Certifying the spin gap of a C₁₂H₁₀ non-Kekulé diradical with one square and one pentagon in the extended Hubbard model

The molecule is C₁₂H₁₀, with the SMILES [CH2]C(=C)C1=C2C=C([CH2])C2=CC1=C. Its 12 carbons, numbered in that order, have one π orbital each, and the 13 bonds are 1–2–3, 4–5–6–7–8, 9–10–11–12, 2–4, 4–11, 5–9 and 7–9. The Hamiltonian is H = −t Σ hᵢⱼ + U Σ nᵢ↑nᵢ↓ + V Σ (nᵢ − 1)(nⱼ − 1), where hᵢⱼ = Σσ (c†ᵢσ cⱼσ + h.c.) hops along a bond. Here t = 1, U = 3 and V = 1 on the bonds, so energies are in units of t.

For 12 π electrons in this finite lattice model, E(S) is the lowest energy with total spin S. Which spin lies lowest, and by how much?

Bounds are rounded outwards (lower ones down, upper ones up). Gaps and ratios come from the rounded numbers.

The Hückel levels are −2.536, −1.848, −1.440, −0.815, −0.589, 0 (twice), 0.440, 0.884, 1.432, 2.091 and 2.381, so 12 free electrons leave an open shell, with two in the two orbitals at 0. That level is spanned by |1⟩ − |3⟩ and |1⟩ − |4⟩ + |6⟩ − |8⟩ + |12⟩. The odd ring on atoms 4, 5, 9, 10 and 11 puts the graph outside Lieb's theorem. The table has the first four of the seven possible spins.

S | multiplets | free electrons | E(S) ≤ (Lanczos vector)
0 | 226,512 | −14.46 | −9.384
1 | 382,239 | −14.46 | −9.522
2 | 196,625 | −13.43 | −8.872
3 | 44,044 | −11.73 | −7.713

The trial states suggest Δ = E(0) − E(1) ≈ 0.138, but a positive lower bound on Δ needs a lower bound on E(0) above −9.522. We minimize ⟨H⟩ over moments for which ⟨A†B⟩ is a positive semidefinite matrix, and verify the dual solution in interval arithmetic. The sector enters as ⟨A†Z⟩ = 0 for Z = Σnᵢ − 12 and the total Sᶻ − S and S⁺, which annihilate a multiplet's top state. Moments are averaged over the symmetry (1↔3). Rung 0 draws A and B from 1, cᵢσ, nᵢ, nᵢ↑nᵢ↓, cᵢ↑cᵢ↓ and the spins Sᵢ, and each later rung adds a family, all together with adjoints, spin-rotated images and i ↔ j.

rung | added | moments | seconds | E(0) ≥ | E(1) ≥ | Δ ≥ | Δ ≤
0 | – | 413 and 758 | 1.0 | −14.439 | −14.439 | −4.917 | 5.055
1 | nᵢ↓cᵢ↑ on the 12 atoms | 580 and 1092 | 1.7 | −12.392 | −12.216 | −2.870 | 2.832
2 | c†ᵢσ cⱼσ′ and cᵢσ cⱼσ′ on the 13 bonds | 1355 and 3178 | 26 | −10.753 | −10.590 | −1.231 | 1.206
3 | Sᶻᵢcⱼ↑ + S⁻ᵢcⱼ↓ on the 13 bonds | 1984 and 4436 | 50 | −10.336 | −10.279 | −0.814 | 0.895

No rung proves Δ > 0: the last leaves 0.952 between the bounds on E(0), which is 6.9 times the expected gap. The differences of each rung's two lower bounds, −0.176, −0.163 and −0.057 from rung 1 on, are only estimates, and rungs 1, 2 and 3 have the sign opposite to the trial states'.

Fixing Sᶻ = 0 alone could never prove this order, since the triplet has such a component too. At rung 1 the bound with no condition on the spin is −12.392, against −12.392 for S = 0.

Some uncertified moments at rung 3, beside the symmetry-averaged trial states', are:

moment | S = 0, optimum | S = 0, trial | S = 1, optimum | S = 1, trial
⟨Sᶻ₁⟩ | 0.000 | 0.000 | 0.309 | 0.333
⟨Sᶻ₂⟩ | 0.000 | 0.000 | −0.076 | −0.100
⟨Sᶻ₄⟩ | 0.000 | 0.000 | 0.113 | 0.181
⟨Sᶻ₅⟩ | 0.000 | 0.000 | −0.014 | −0.073
⟨Sᶻ₆⟩ | 0.000 | 0.000 | 0.093 | 0.155
⟨Sᶻ₇⟩ | 0.000 | 0.000 | −0.016 | −0.055
⟨Sᶻ₈⟩ | 0.000 | 0.000 | 0.139 | 0.154
⟨Sᶻ₉⟩ | 0.000 | 0.000 | 0.002 | 0.004
⟨h₁₂⟩ | 1.134 | 1.233 | 1.137 | 1.152
⟨h₂₄⟩ | 0.871 | 0.513 | 0.858 | 0.792
⟨h₄₅⟩ | 1.099 | 1.260 | 1.073 | 1.054
⟨h₄,₁₁⟩ | 0.924 | 0.857 | 0.920 | 0.811
⟨h₅₆⟩ | 1.065 | 0.959 | 1.082 | 1.159
⟨h₅₉⟩ | 0.794 | 0.591 | 0.791 | 0.614
⟨h₆₇⟩ | 0.932 | 0.954 | 0.923 | 0.835
⟨h₇₈⟩ | 1.341 | 1.361 | 1.342 | 1.475
electrons per orbital at −0.815 | 1.905 | 1.842 | 1.891 | 1.850
electrons per orbital at −0.589 | 1.851 | 1.846 | 1.813 | 1.844
electrons per orbital at 0.000 | 1.004 | 0.997 | 0.998 | 1.000
electrons per orbital at 0.440 | 0.146 | 0.193 | 0.198 | 0.182

For other values of V the first rungs give these lower bounds on Δ.

V | E(1) ≤ | E(0) ≤ | difference | rung 1 | rung 2
0 | −8.073 | −7.932 | 0.141 | −1.112 | −1.022
0.375 | −8.554 | −8.413 | 0.141 | −1.656 | −1.057
0.75 | −9.104 | −8.964 | 0.140 | −2.331 | −1.143
1.5 | −10.551 | −10.418 | 0.133 | −4.337 | −1.525
3 | −18.273 | −18.054 | 0.219 | −6.923 | −2.455